Bounds on the energy as the distance changes

Example 1: CF⁻ at 1.61 Å (triplet), in cc-pVDZ

CF⁻, with its nuclei 1.61 Å apart along z. We keep 12 electrons in 26 localized ROHF/cc-pVDZ orbitals of the triplet, and freeze 4 core electrons. They are 5 filled, 2 half filled, 1 empty valence and 18 outer. We vary the distance, and find the orbitals anew at each point.

At each point H is the Hamiltonian in those orbitals, defined by its integrals rounded to doubles, and E₀ is its lowest triplet energy, in this finite basis and not the continuum. Energies are in millihartree, measured from −137.14741 hartree. Hartree–Fock means the solution that our iterations reach, which need not be the lowest. Bounds are proved, rounding errors included, and other numbers are only computed. The bounds are rounded outwards, and the windows between them come from the printed numbers. A solve can stop short of its optimum, usually by under 0.1 millihartree, so two solves of the same program can differ slightly.

A lower bound L comes from a semidefinite program that writes H − L as a sum of squares, plus terms that vanish at this electron number and spin. The P, Q and G conditions supply the squares O†O in which O is a sum of terms a_p a_q (P), of terms a†_p a†_q (Q), or of terms a†_p a_q and a constant (G). The T2′ condition supplies (C + u)†(C + u) + (C + v)(C + v)†, whose three-body parts cancel. Here C is a sum of cubic terms a†_p a_q a_r, and u and v are sums of single annihilators. The T1 condition supplies C†C + CC† with C a sum of terms a_p a_q a_r. We take the state with S_z = S, and call cubic terms doublet or quartet as they change S_z by ½ or 3/2. The quartet part of T2′ has no u or v, so it is plain T2. The dual program minimizes the energy over one- and two-electron density matrices that give the vanishing terms a zero mean and no allowed square a negative one. No real state need have these relaxed density matrices. A square's mean is a quadratic form in its coefficients, so each condition says that this form's matrix has no negative eigenvalue. To write it, we normal-order the terms with respect to Hartree–Fock, and count distinct products of spin-orbital operators as orthonormal.

In the tables of lower bounds, each row adds its own conditions to P, Q and G. T2′ there means its doublet part. Some rows restrict the index triples pqr of C, but not u and v. Occupied means filled or half filled in Hartree–Fock, and outer orbitals are the empty ones beyond the valence shells. Before the bound comes the lowest eigenvalue of the added matrix at the relaxed density matrices of P, Q and G (in the last row, of T1 and the T2 quartet at those of T2′), in thousandths. A negative eigenvalue is a violation, and any above −0.05 is shown as 0. The charge is the net charge of F, from intrinsic atomic orbitals (built on a minimal ANO-RCC basis), with each outer orbital counted on its own atom.

Upper bounds come from selected-CI trial states of up to about a million determinants. For each state we try two or more choices of orbitals and starting point, suggested by a rough solve with the whole T2′ doublet, and keep the most promising. The number in brackets after each upper bound is the state's second-order perturbation correction, which estimates how far the bound is from the truth, unless the search has missed a lower state. Where a second-order correction has too many terms to sum, we estimate it from a random sample of them. After the rough solve, each solve starts near the trial state's density matrices or from an earlier solution, so a relaxed value that hardly affects the lower bound can stay too close to the trial state's.

To gauge the correlation, we look at some of the strongest pair excitations, which move both electrons of a filled orbital i to an empty one a. Each couples to Hartree–Fock by K = (ia|ia) and lies Δ above it, so mixing in that one alone changes the energy by Δ/2 − √(Δ²/4 + K²). We also test some standard approximations, for the same H, against the bounds, and round them towards the bounds. The Hartree–Fock and coupled-cluster equations have several solutions, and we give the ones that our iterations reach. Our Hartree–Fock solution need not be the lowest, and the approximations' errors depend on it. A leading U means that the method starts from unrestricted Hartree–Fock. Such a method mixes spins, so it may describe a lower state of another spin. We seek an unrestricted Hartree–Fock solution from ten random starts, go on with the most promising, and give it wherever it converges to more than 0.1 below the restricted one. We discard a search that doesn't converge, even if it has already gone far lower.

At 1.42 Å.
Hartree–Fock gives −2.6, and unrestricted −9.7 with ⟨S²⟩ = 2.02.
Pair excitations: σ(C–F) → σ*(C–F) has K = 162 and Δ = 2320, which give −11.3; py(F) → outer py(F) has K = 168 and Δ = 3317, which give −8.5.
Approximations: MP2 −280.9, CCSD −296.9, CCSD(T) −302.1, UMP2 −280.2, UCCSD −297.0, UCCSD(T) −302.1.
The trial state has the natural occupations …, 1.96, 1.95, 0.99, 0.99, 0.04, 0.02, … and the charge −0.37, and gives E₀ ≤ −302.1 (−1.0).
conditions | T2′ triples | lowest eigenvalue | E₀ ≥ | window | relaxed charge
P, Q and G alone | 0 | – | −370.3 | 68.2 | −0.34
T1 | – | −7.6 | −361.7 | 59.6 | −0.34
T2′ with p empty and q and r occupied, or the reverse | 3458 | −8.4 | −350.7 | 48.6 | −0.33
T2′ with at least two indices occupied | 3136 | −12.1 | −329.8 | 27.7 | −0.36
T2′ with q or r occupied | 8190 | −14.7 | −310.4 | 8.3 | −0.37
T2′ in full | 17576 | −26.4 | −304.7 | 2.6 | −0.37
T2′, T1 and the T2 quartet | – | 0 | −304.7 | 2.6 | −0.37
Too high: MP2 by at least 21.2, CCSD by at least 5.2, UMP2 by at least 21.9 and UCCSD by at least 5.1. Between the bounds or within 0.1 of them: CCSD(T) and UCCSD(T).

At 1.61 Å.
Hartree–Fock gives 0.0, and unrestricted −6.8 with ⟨S²⟩ = 2.03.
Pair excitations: σ(C–F) → σ*(C–F) has K = 146 and Δ = 1825, which give −11.6; px(F) → outer px(F) has K = 175 and Δ = 3221, which give −9.5.
Approximations: MP2 −277.7, CCSD −294.9, CCSD(T) −300.8, UMP2 −277.1, UCCSD −294.9, UCCSD(T) −300.7.
The trial state has the natural occupations …, 1.96, 1.94, 0.99, 0.99, 0.06, 0.02, … and the charge −0.46, and gives E₀ ≤ −301.1 (−0.82).
conditions | T2′ triples | lowest eigenvalue | E₀ ≥ | window | relaxed charge
P, Q and G alone | 0 | – | −367.5 | 66.4 | −0.42
T1 | – | −9.4 | −359.4 | 58.3 | −0.42
T2′ with p empty and q and r occupied, or the reverse | 3458 | −7.8 | −348.6 | 47.5 | −0.41
T2′ with at least two indices occupied | 3136 | −14.7 | −329.2 | 28.1 | −0.43
T2′ with q or r occupied | 8190 | −16.7 | −309.6 | 8.5 | −0.45
T2′ in full | 17576 | −29.8 | −303.8 | 2.7 | −0.45
T2′, T1 and the T2 quartet | – | 0 | −303.8 | 2.7 | −0.45
Too high: MP2 by at least 23.4, CCSD by at least 6.2, CCSD(T) by at least 0.3, UMP2 by at least 24.0, UCCSD by at least 6.2 and UCCSD(T) by at least 0.4.

At 1.90 Å.
Hartree–Fock gives 19.7, and unrestricted 13.6 with ⟨S²⟩ = 2.03.
Pair excitations: py(F) → outer py(F) has K = 180 and Δ = 3112, which give −10.4; σ(C–F) → σ*(C–F) has K = 114 and Δ = 1482, which give −8.7.
Approximations: MP2 −252.9, CCSD −272.7, CCSD(T) −279.2, UMP2 −252.6, UCCSD −272.7, UCCSD(T) −279.1.
The trial state has the natural occupations …, 1.95, 1.93, 0.99, 0.99, 0.08, 0.02, … and the charge −0.56, and gives E₀ ≤ −280.0 (−0.61).
conditions | T2′ triples | lowest eigenvalue | E₀ ≥ | window | relaxed charge
P, Q and G alone | 0 | – | −345.1 | 65.1 | −0.50
T1 | – | −10.8 | −336.7 | 56.7 | −0.50
T2′ with p empty and q and r occupied, or the reverse | 3458 | −7.5 | −327.6 | 47.6 | −0.49
T2′ with at least two indices occupied | 3136 | −16.7 | −309.7 | 29.7 | −0.52
T2′ with q or r occupied | 8190 | −19.5 | −289.2 | 9.2 | −0.55
T2′ in full | 17576 | −34.4 | −282.8 | 2.8 | −0.56
T2′, T1 and the T2 quartet | – | −0.4 | −282.8 | 2.8 | −0.56
Too high: MP2 by at least 27.1, CCSD by at least 7.3, CCSD(T) by at least 0.8, UMP2 by at least 27.4, UCCSD by at least 7.3 and UCCSD(T) by at least 0.9.

At 2.25 Å.
Hartree–Fock gives 43.9, and unrestricted 38.6 with ⟨S²⟩ = 2.02.
Pair excitations: s(C) → pz(C) has K = 104 and Δ = 882, which give −12.1; px(F) → outer px(F) has K = 183 and Δ = 3036, which give −11.0.
Approximations: MP2 −220.4, CCSD −243.5, CCSD(T) −249.5, UMP2 −220.7, UCCSD −243.5, UCCSD(T) −249.4.
The trial state has the natural occupations …, 1.95, 1.92, 0.99, 0.99, 0.09, 0.02, … and the charge −0.65, and gives E₀ ≤ −250.6 (−0.34).
conditions | T2′ triples | lowest eigenvalue | E₀ ≥ | window | relaxed charge
P, Q and G alone | 0 | – | −317.6 | 67.0 | −0.55
T1 | – | −11.5 | −307.0 | 56.4 | −0.55
T2′ with p empty and q and r occupied, or the reverse | 3458 | −7.6 | −301.8 | 51.2 | −0.53
T2′ with at least two indices occupied | 3136 | −16.1 | −284.5 | 33.9 | −0.56
T2′ with q or r occupied | 8190 | −21.1 | −261.9 | 11.3 | −0.62
T2′ in full | 17576 | −38.4 | −254.5 | 3.9 | −0.63
T2′, T1 and the T2 quartet | – | −1.3 | −253.8 | 3.2 | −0.63
Too high: MP2 by at least 30.2, CCSD by at least 7.1, CCSD(T) by at least 1.1, UMP2 by at least 29.9, UCCSD by at least 7.1 and UCCSD(T) by at least 1.2.

At 2.70 Å.
Hartree–Fock gives 66.7, and unrestricted 61.9 with ⟨S²⟩ = 2.02.
Pair excitations: s(C) → pz(C) has K = 111 and Δ = 813, which give −14.9; px(F) → outer px(F) has K = 185 and Δ = 2996, which give −11.4.
Approximations: MP2 −188.9, CCSD −214.2, CCSD(T) −218.7, UMP2 −189.3, UCCSD −214.1, UCCSD(T) −218.7.
The trial state has the natural occupations …, 1.94, 1.92, 0.99, 0.99, 0.09, 0.02, … and the charge −0.73, and gives E₀ ≤ −219.9 (−0.20).
conditions | T2′ triples | lowest eigenvalue | E₀ ≥ | window | relaxed charge
P, Q and G alone | 0 | – | −296.8 | 76.9 | −0.55
T1 | – | −23.6 | −278.8 | 58.9 | −0.57
T2′ with p empty and q and r occupied, or the reverse | 3458 | −7.5 | −283.8 | 63.9 | −0.53
T2′ with at least two indices occupied | 3136 | −15.5 | −264.5 | 44.6 | −0.56
T2′ with q or r occupied | 8190 | −22.0 | −240.3 | 20.4 | −0.62
T2′ in full | 17576 | −43.5 | −230.9 | 11.0 | −0.63
T2′, T1 and the T2 quartet | – | −11.2 | −226.1 | 6.2 | −0.68
Too high: MP2 by at least 31.0, CCSD by at least 5.7, CCSD(T) by at least 1.2, UMP2 by at least 30.6, UCCSD by at least 5.8 and UCCSD(T) by at least 1.2.

At 3.25 Å.
Hartree–Fock gives 83.9, and unrestricted 79.6 with ⟨S²⟩ = 2.01.
Pair excitations: s(C) → pz(C) has K = 115 and Δ = 782, which give −16.6; px(F) → outer px(F) has K = 185 and Δ = 2978, which give −11.4.
Approximations: MP2 −164.4, CCSD −190.3, CCSD(T) −193.0, UMP2 −164.7, UCCSD −190.3, UCCSD(T) −193.0.
The trial state has the natural occupations …, 1.94, 1.93, 0.99, 0.99, 0.08, 0.02, … and the charge −0.83, and gives E₀ ≤ −194.1 (−0.09).
conditions | T2′ triples | lowest eigenvalue | E₀ ≥ | window | relaxed charge
P, Q and G alone | 0 | – | −290.2 | 96.1 | −0.52
T1 | – | −27.3 | −261.1 | 67.0 | −0.53
T2′ with p empty and q and r occupied, or the reverse | 3458 | −6.8 | −279.2 | 85.1 | −0.50
T2′ with at least two indices occupied | 3136 | −13.1 | −257.1 | 63.0 | −0.54
T2′ with q or r occupied | 8190 | −20.9 | −233.4 | 39.3 | −0.57
T2′ in full | 17576 | −43.2 | −221.9 | 27.8 | −0.56
T2′, T1 and the T2 quartet | – | −20.7 | −207.0 | 12.9 | −0.66
Too high: MP2 by at least 29.7, CCSD by at least 3.8, CCSD(T) by at least 1.1, UMP2 by at least 29.4, UCCSD by at least 3.8 and UCCSD(T) by at least 1.1.

At 4.00 Å.
Hartree–Fock gives 93.8, and unrestricted 89.6 with ⟨S²⟩ = 2.01.
Pair excitations: s(C) → pz(C) has K = 117 and Δ = 769, which give −17.4; px(F) → outer px(F) has K = 186 and Δ = 2972, which give −11.6.
Approximations: MP2 −150.7, CCSD −175.6, CCSD(T) −177.2, UMP2 −151.0, UCCSD −175.7, UCCSD(T) −177.2.
The trial state has the natural occupations …, 1.97, 1.93, 0.99, 0.99, 0.05, 0.02, … and the charge −0.96, and gives E₀ ≤ −178.1 (−0.04).
conditions | T2′ triples | lowest eigenvalue | E₀ ≥ | window | relaxed charge
P, Q and G alone | 0 | – | −292.7 | 114.6 | −0.51
T1 | – | −21.7 | −256.7 | 78.6 | −0.49
T2′ with p empty and q and r occupied, or the reverse | 3458 | −6.2 | −282.0 | 103.9 | −0.49
T2′ with at least two indices occupied | 3136 | −12.5 | −258.2 | 80.1 | −0.53
T2′ with q or r occupied | 8190 | −20.5 | −236.1 | 58.0 | −0.54
T2′ in full | 17576 | −41.6 | −224.3 | 46.2 | −0.52
T2′, T1 and the T2 quartet | – | −21.9 | −201.0 | 22.9 | −0.56
Too high: MP2 by at least 27.4, CCSD by at least 2.5, CCSD(T) by at least 0.9, UMP2 by at least 27.1, UCCSD by at least 2.4 and UCCSD(T) by at least 0.9.

The best bounds put the energy relative to 1.61 Å in these intervals.
point | at least | at most
1.42 Å | −3.6 | 1.7
1.90 Å | 18.3 | 23.8
2.25 Å | 47.3 | 53.2
2.70 Å | 75.0 | 83.9
3.25 Å | 94.1 | 109.7
4.00 Å | 100.1 | 125.7
They prove that the lowest of these points is 1.42 Å or 1.61 Å, but don't decide which.

Example 2: GeF at 1.83 Å (doublet), in 6-31G

The definitions and methods carry over from above, with every symbol now referring to this example.

GeF, with its nuclei 1.83 Å apart along z. We keep 11 electrons in 21 localized ROHF/6-31G orbitals of the doublet, and freeze 30 core electrons. They are 5 filled, 1 half filled, 2 empty valence and 13 outer. We vary the distance, and find the orbitals anew at each point.

At each point H is the Hamiltonian in those orbitals, defined by its integrals rounded to doubles, and E₀ is its lowest doublet energy, in this finite basis and not the continuum. Energies are in millihartree, measured from −2174.44833 hartree.

The charge is the net charge of F, from intrinsic atomic orbitals (built on a minimal ANO-RCC basis), with each outer orbital counted on its own atom.

Our Hartree–Fock solution need not be the lowest, and the approximations' errors depend on it.

At 1.61 Å.
Hartree–Fock gives 16.4, and unrestricted 15.5 with ⟨S²⟩ = 0.75.
Pair excitations: s(Ge) → py(Ge) has K = 76 and Δ = 634, which give −9.0; px(F) → outer px(F) has K = 172 and Δ = 3324, which give −8.9.
Approximations: MP2 −127.8, CCSD −134.1, CCSD(T) −136.3, UMP2 −127.9, UCCSD −134.1, UCCSD(T) −136.3.
The trial state has the natural occupations …, 1.97, 1.95, 1.00, 0.04, 0.03, … and the charge −0.48, and gives E₀ ≤ −136.8 (−0.02).
conditions | T2′ triples | lowest eigenvalue | E₀ ≥ | window | relaxed charge
P, Q and G alone | 0 | – | −165.4 | 28.6 | −0.45
T1 | – | −8.0 | −156.1 | 19.3 | −0.45
T2 quartet | – | −7.3 | −156.6 | 19.8 | −0.45
T2′ with q and r occupied | 756 | −7.3 | −158.1 | 21.3 | −0.45
T2′ with no outer index | 512 | −12.6 | −163.6 | 26.8 | −0.45
T2′ in full | 9261 | −25.7 | −138.0 | 1.2 | −0.48
T2′, T1 and the T2 quartet | – | −0.5 | −138.0 | 1.2 | −0.48
Too high: MP2 by at least 9.0, CCSD by at least 2.7, CCSD(T) by at least 0.5, UMP2 by at least 8.9, UCCSD by at least 2.7 and UCCSD(T) by at least 0.5.

At 1.83 Å.
Hartree–Fock gives 0.0, and unrestricted −0.8 with ⟨S²⟩ = 0.75.
Pair excitations: px(F) → outer px(F) has K = 176 and Δ = 3239, which give −9.5; s(Ge) → py(Ge) has K = 77 and Δ = 623, which give −9.4.
Approximations: MP2 −158.5, CCSD −164.3, CCSD(T) −167.3, UMP2 −158.6, UCCSD −164.3, UCCSD(T) −167.3.
The trial state has the natural occupations …, 1.97, 1.94, 1.00, 0.05, 0.04, … and the charge −0.49, and gives E₀ ≤ −167.9 (−0.01).
conditions | T2′ triples | lowest eigenvalue | E₀ ≥ | window | relaxed charge
P, Q and G alone | 0 | – | −198.7 | 30.8 | −0.44
T1 | – | −10.6 | −187.8 | 19.9 | −0.45
T2 quartet | – | −11.2 | −189.6 | 21.7 | −0.45
T2′ with q and r occupied | 756 | −8.3 | −190.7 | 22.8 | −0.45
T2′ with no outer index | 512 | −17.4 | −196.4 | 28.5 | −0.45
T2′ in full | 9261 | −29.7 | −169.6 | 1.7 | −0.49
T2′, T1 and the T2 quartet | – | −0.8 | −169.4 | 1.5 | −0.49
Too high: MP2 by at least 9.4, CCSD by at least 3.6, CCSD(T) by at least 0.6, UMP2 by at least 9.3, UCCSD by at least 3.6 and UCCSD(T) by at least 0.6.

At 2.10 Å.
Hartree–Fock gives 29.4, and unrestricted 28.8 with ⟨S²⟩ = 0.75.
Pair excitations: px(F) → outer px(F) has K = 179 and Δ = 3178, which give −10.1; py(F) → outer py(F) has K = 176 and Δ = 3168, which give −9.7.
Approximations: MP2 −134.4, CCSD −140.4, CCSD(T) −144.4, UMP2 −134.5, UCCSD −140.4, UCCSD(T) −144.4.
The trial state has the natural occupations …, 1.96, 1.94, 1.00, 0.06, 0.05, … and the charge −0.50, and gives E₀ ≤ −145.3 (−0.01).
conditions | T2′ triples | lowest eigenvalue | E₀ ≥ | window | relaxed charge
P, Q and G alone | 0 | – | −178.1 | 32.8 | −0.44
T1 | – | −11.7 | −166.3 | 21.0 | −0.45
T2 quartet | – | −12.6 | −169.0 | 23.7 | −0.45
T2′ with q and r occupied | 756 | −8.2 | −170.3 | 25.0 | −0.45
T2′ with no outer index | 512 | −21.0 | −175.4 | 30.1 | −0.45
T2′ in full | 9261 | −33.1 | −147.6 | 2.3 | −0.49
T2′, T1 and the T2 quartet | – | −1.2 | −147.2 | 1.9 | −0.49
Too high: MP2 by at least 10.9, CCSD by at least 4.9, CCSD(T) by at least 0.9, UMP2 by at least 10.8, UCCSD by at least 4.9 and UCCSD(T) by at least 0.9.

At 2.45 Å.
Hartree–Fock gives 82.6, and unrestricted 79.7 with ⟨S²⟩ = 1.13.
Pair excitations: σ(Ge–F) → σ*(Ge–F) has K = 105 and Δ = 1012, which give −10.8; px(F) → outer px(F) has K = 182 and Δ = 3140, which give −10.5.
Approximations: MP2 −84.6, CCSD −91.4, CCSD(T) −97.0, UMP2 −64.6, UCCSD −92.3, UCCSD(T) −95.4.
The trial state has the natural occupations …, 1.95, 1.91, 1.00, 0.09, 0.05, … and the charge −0.47, and gives E₀ ≤ −98.5 (−0.01).
conditions | T2′ triples | lowest eigenvalue | E₀ ≥ | window | relaxed charge
P, Q and G alone | 0 | – | −134.0 | 35.5 | −0.42
T1 | – | −12.0 | −121.0 | 22.5 | −0.41
T2 quartet | – | −12.7 | −124.9 | 26.4 | −0.42
T2′ with q and r occupied | 756 | −7.6 | −126.7 | 28.2 | −0.42
T2′ with no outer index | 512 | −22.9 | −131.2 | 32.7 | −0.42
T2′ in full | 9261 | −36.5 | −102.2 | 3.7 | −0.45
T2′, T1 and the T2 quartet | – | −2.1 | −101.1 | 2.6 | −0.46
Too high: MP2 by at least 13.9, CCSD by at least 7.1, CCSD(T) by at least 1.5, UMP2 by at least 33.9, UCCSD by at least 6.2 and UCCSD(T) by at least 3.1.

At 2.90 Å.
Hartree–Fock gives 139.3, and unrestricted 95.7 with ⟨S²⟩ = 1.63.
Pair excitations: σ(Ge–F) → σ*(Ge–F) has K = 97 and Δ = 780, which give −11.9; px(F) → outer px(F) has K = 184 and Δ = 3116, which give −10.8.
Approximations: MP2 −30.5, CCSD −40.6, CCSD(T) −50.1, UMP2 −9.1, UCCSD −44.3, UCCSD(T) −48.0.
The trial state has the natural occupations …, 1.94, 1.81, 1.00, 0.19, 0.07, … and the charge −0.37, and gives E₀ ≤ −51.0 (−0.01).
conditions | T2′ triples | lowest eigenvalue | E₀ ≥ | window | relaxed charge
P, Q and G alone | 0 | – | −92.2 | 41.2 | −0.35
T1 | – | −22.1 | −76.1 | 25.1 | −0.31
T2 quartet | – | −11.5 | −83.3 | 32.3 | −0.34
T2′ with q and r occupied | 756 | −10.4 | −85.4 | 34.4 | −0.36
T2′ with no outer index | 512 | −24.0 | −89.3 | 38.3 | −0.35
T2′ in full | 9261 | −39.5 | −59.7 | 8.7 | −0.35
T2′, T1 and the T2 quartet | – | −2.6 | −55.4 | 4.4 | −0.36
Too high: MP2 by at least 20.5, CCSD by at least 10.4, CCSD(T) by at least 0.9, UMP2 by at least 41.9, UCCSD by at least 6.7 and UCCSD(T) by at least 3.0.

At 3.45 Å.
Hartree–Fock gives 187.3, and unrestricted 98.8 with ⟨S²⟩ = 1.73.
Pair excitations: pz(F) → pz(Ge) has K = 87 and Δ = 677, which give −11.0; s(Ge) → py(Ge) has K = 79 and Δ = 638, which give −9.6.
Approximations: MP2 15.0, CCSD −10.1, CCSD(T) −24.5, UMP2 1.7, UCCSD −16.3, UCCSD(T) −17.8.
The trial state has the natural occupations …, 1.88, 1.53, 1.00, 0.47, 0.13, … and the charge −0.15, and gives E₀ ≤ −21.3 (0.00).
conditions | T2′ triples | lowest eigenvalue | E₀ ≥ | window | relaxed charge
P, Q and G alone | 0 | – | −69.1 | 47.8 | −0.26
T1 | – | −33.4 | −49.1 | 27.8 | −0.12
T2 quartet | – | −12.2 | −60.7 | 39.4 | −0.24
T2′ with q and r occupied | 756 | −14.6 | −62.6 | 41.3 | −0.28
T2′ with no outer index | 512 | −24.2 | −66.2 | 44.9 | −0.25
T2′ in full | 9261 | −39.5 | −37.8 | 16.5 | −0.21
T2′, T1 and the T2 quartet | – | −3.5 | −28.9 | 7.6 | −0.15
Too high: MP2 by at least 36.3, CCSD by at least 11.2, UMP2 by at least 23.0, UCCSD by at least 5.0 and UCCSD(T) by at least 3.5. Between the bounds or within 0.1 of them: CCSD(T).

At 4.15 Å.
Hartree–Fock gives 228.9, and unrestricted 99.7 with ⟨S²⟩ = 1.75.
Pair excitations: pz(F) → pz(Ge) has K = 87 and Δ = 654, which give −11.4; px(F) → outer px(F) has K = 185 and Δ = 3091, which give −11.0.
Approximations: MP2 50.4, CCSD −6.9, CCSD(T) 6.0, UMP2 4.2, UCCSD −9.9, UCCSD(T) −10.5.
The trial state has the natural occupations …, 1.73, 1.31, 1.00, 0.69, 0.28, … and the charge −0.01, and gives E₀ ≤ −11.5 (0.00).
conditions | T2′ triples | lowest eigenvalue | E₀ ≥ | window | relaxed charge
P, Q and G alone | 0 | – | −59.5 | 48.0 | −0.20
T1 | – | −37.6 | −39.6 | 28.1 | −0.02
T2 quartet | – | −12.2 | −51.9 | 40.4 | −0.17
T2′ with q and r occupied | 756 | −15.7 | −52.8 | 41.3 | −0.23
T2′ with no outer index | 512 | −23.3 | −56.7 | 45.2 | −0.19
T2′ in full | 9261 | −37.6 | −30.3 | 18.8 | −0.15
T2′, T1 and the T2 quartet | – | −3.8 | −20.7 | 9.2 | −0.06
Too high: MP2 by at least 61.9, CCSD by at least 4.6, CCSD(T) by at least 17.5, UMP2 by at least 15.7, UCCSD by at least 1.6 and UCCSD(T) by at least 1.0.

The best bounds put the energy relative to 1.83 Å in these intervals.
point | at least | at most
1.61 Å | 29.9 | 32.6
2.10 Å | 20.7 | 24.1
2.45 Å | 66.8 | 70.9
2.90 Å | 112.5 | 118.4
3.45 Å | 139.0 | 148.1
4.15 Å | 147.2 | 157.9
They prove that 1.83 Å is the lowest of these points.